Quantum bond vibrations in a C₂₁H₁₅⁻ skeleton with two six-membered rings, one seven-membered ring and one eight-membered ring

In a Su–Schrieffer–Heeger model without Coulomb terms, 22 π electrons in all, each of spin ½, move on 21 carbon atoms, bonded along 1–2–3–4–5–6–7–8–1, 4–13–12–11–10–9–5, 9–17–16–15–14–10, 15–21–20–19–18–16. The one-electron matrix h has −t on each of the 24 bonds, and each t is the coordinate of its own untruncated oscillator, with the potential (t − 1)²/κ and the quantum ω. In units of an unstrained bond's hopping, κ = 0.4 and ω = 0.05. Enclose the ground energy E, counted from the free oscillators' zero-point energy.

Bounds are rounded outwards (lower ones down, upper ones up), and both terms of a bond's energy are rounded so as to lower it. The tables' gaps come from the printed numbers.

At t = 1, det(x + h) = x(x²⁰ − 24x¹⁸ + 243x¹⁶ − 1360x¹⁴ − 2x¹³ + 4628x¹² + 26x¹¹ − 9908x¹⁰ − 130x⁹ + 13311x⁸ + 318x⁷ − 10804x⁶ − 394x⁵ + 4840x⁴ + 222x³ − 977x² − 36x + 49). The occupied Hückel levels are −2.464, −2.171, −1.835, −1.631, −1.537, −1.346, −1.209, −1.066, −0.621, −0.244, 0, which before rounding give −28.246. A Lewis structure that doubles 1–8, 3–4, 5–9, 6–7, 10–11, 12–13, 14–15, 16–17, 18–19, 20–21, at t = 1.4, gives E ≤ −10·2.4 = −24.

At any geometry the electrons' energy is at least −tr|X| + μ, with X = h − μ, and tr|X| ≤ tr(A + XA⁻¹X)/2 for every matrix A > 0. That is quadratic in the t's, so H lies above a set of softened harmonic oscillators. For μ = 0 and a diagonal A, each atom adds −A/2. A bond gains −ct², with c the mean of 1/A on its two atoms, and its ground energy is −c/(1 − κc) + (ω/2)(√(1 − κc) − 1).
A = 1.9, as in McClelland's bound, gives E ≥ −21·0.95 − 24(0.6667 + 0.0028) = −36.018. Better, take A = 1.8 on the 15 atoms with two bonds and 2.2 on the six atoms with three bonds:
ten bonds of type 2–2: c = 5/9, 1 − κc = 7/9, energy −0.7143 − 0.003
ten bonds of type 2–3: c = 50/99, 1 − κc = 79/99, energy −0.633 − 0.0027
four bonds of type 3–3: c = 5/11, 1 − κc = 9/11, energy −0.5556 − 0.0024
So E ≥ −(15·1.8 + 6·2.2)/2 − 10·0.7173 − 10·0.6357 − 4·0.558 = −35.862.

From above, relaxing the bonds to t = 1 + κp, with p the bond order, moves the levels to −3.01, −2.67, −2.28, −2.04, −1.90, −1.69, −1.51, −1.30, −0.80, −0.33, −0.02, at an elastic cost of 3.421. From the unrounded levels, that determinant gives E ≤ −31.654, and mixing in states with one phonon and one electron–hole pair gives E ≤ −31.684 (30 ms). The unrounded levels' HOMO–LUMO gap goes from 0.295 to 0.429. The tables give upper minus lower bound relative to the upper bound's gain over Hückel, here 3.438. The choice A = |X|, with μ at the Fermi level, makes the inequality exact at one geometry. At the relaxed one its diagonal is 1.56, 1.61, 1.52, 1.89, 1.81, 1.56, 1.57, 1.60, 1.92, 1.94, 1.53, 1.65, 1.54, 1.54, 1.97, 1.96, 1.54, 1.62, 1.67, 1.67, 1.62. The first two rows are worked above, and each later bound is a separate certificate with a full matrix A.
A | E ≥ | gap
a number | −36.018 | 126%
by number of bonds | −35.862 | 122%
|X| with every t ≈ 1.24 | −31.928 | 7.1%
|X| at the relaxed geometry | −31.803 | 3.5%
optimized (20 ms) | −31.797 | 3.3%

At the relaxed geometry the comparison potential touches the true one and is convex, so for classical nuclei that geometry is the global minimum (to 10⁻⁶ in energy). The optimized A leaves frequencies of 0.52 to 0.90 times ω. Against the determinant it loses 0.143, 3.6% of that in the potential's minimum and 96.4% in zero-point energy, while the phonon admixture gains 0.030. Uncertified:
bonds | Hückel p | relaxed t | mean t in the lower bound
1–2 | 0.63 | 1.25 | 1.25
1–8 | 0.60 | 1.24 | 1.24
2–3, 9–17, 10–14 | 0.64 | 1.26 | 1.26
3–4 | 0.55 | 1.21 | 1.21
4–5 | 0.36 | 1.13 | 1.14
4–13 | 0.66 | 1.27 | 1.27
5–6 | 0.65 | 1.27 | 1.26
5–9 | 0.48 | 1.18 | 1.18
6–7 | 0.58 | 1.22 | 1.23
7–8 | 0.66 | 1.27 | 1.26
9–10 | 0.47 | 1.19 | 1.19
10–11 | 0.49 | 1.19 | 1.19
11–12 | 0.73 | 1.30 | 1.30
12–13 | 0.58 | 1.22 | 1.22
14–15 | 0.57 | 1.23 | 1.23
15–16 | 0.49 | 1.20 | 1.20
15–21 | 0.55 | 1.22 | 1.22
16–17 | 0.58 | 1.23 | 1.23
16–18 | 0.55 | 1.21 | 1.22
18–19, 20–21 | 0.72 | 1.30 | 1.29
19–20 | 0.60 | 1.23 | 1.23

one change | range of relaxed t | E ≥, relaxed A | E ≥, optimized A | E ≤ | gap
ω = 0.03 | as above | −31.744 | −31.741 | −31.673 | 2.0%
ω = 0.3 | as above | −32.542 | −32.412 | −31.806 | 17%
ω = 0.5 | as above | −33.134 | −32.849 | −31.882 | 27%
ω = 1 | as above | −34.613 | −33.841 | −32.030 | 48%
κ = 0.1 | 1.04 to 1.07 | −29.137 | −29.136 | −29.105 | 3.6%
κ = 0.2 | 1.07 to 1.15 | −30.026 | −30.024 | −29.964 | 3.5%
κ = 0.3 | 1.10 to 1.22 | −30.914 | −30.911 | −30.824 | 3.4%
κ = 1.2 | 1.33 to 2.00 | unstable | −38.977 | −38.617 | 3.5%
κ = 1.5 | 1.42 to 2.31 | unstable | −41.746 | −41.249 | 3.8%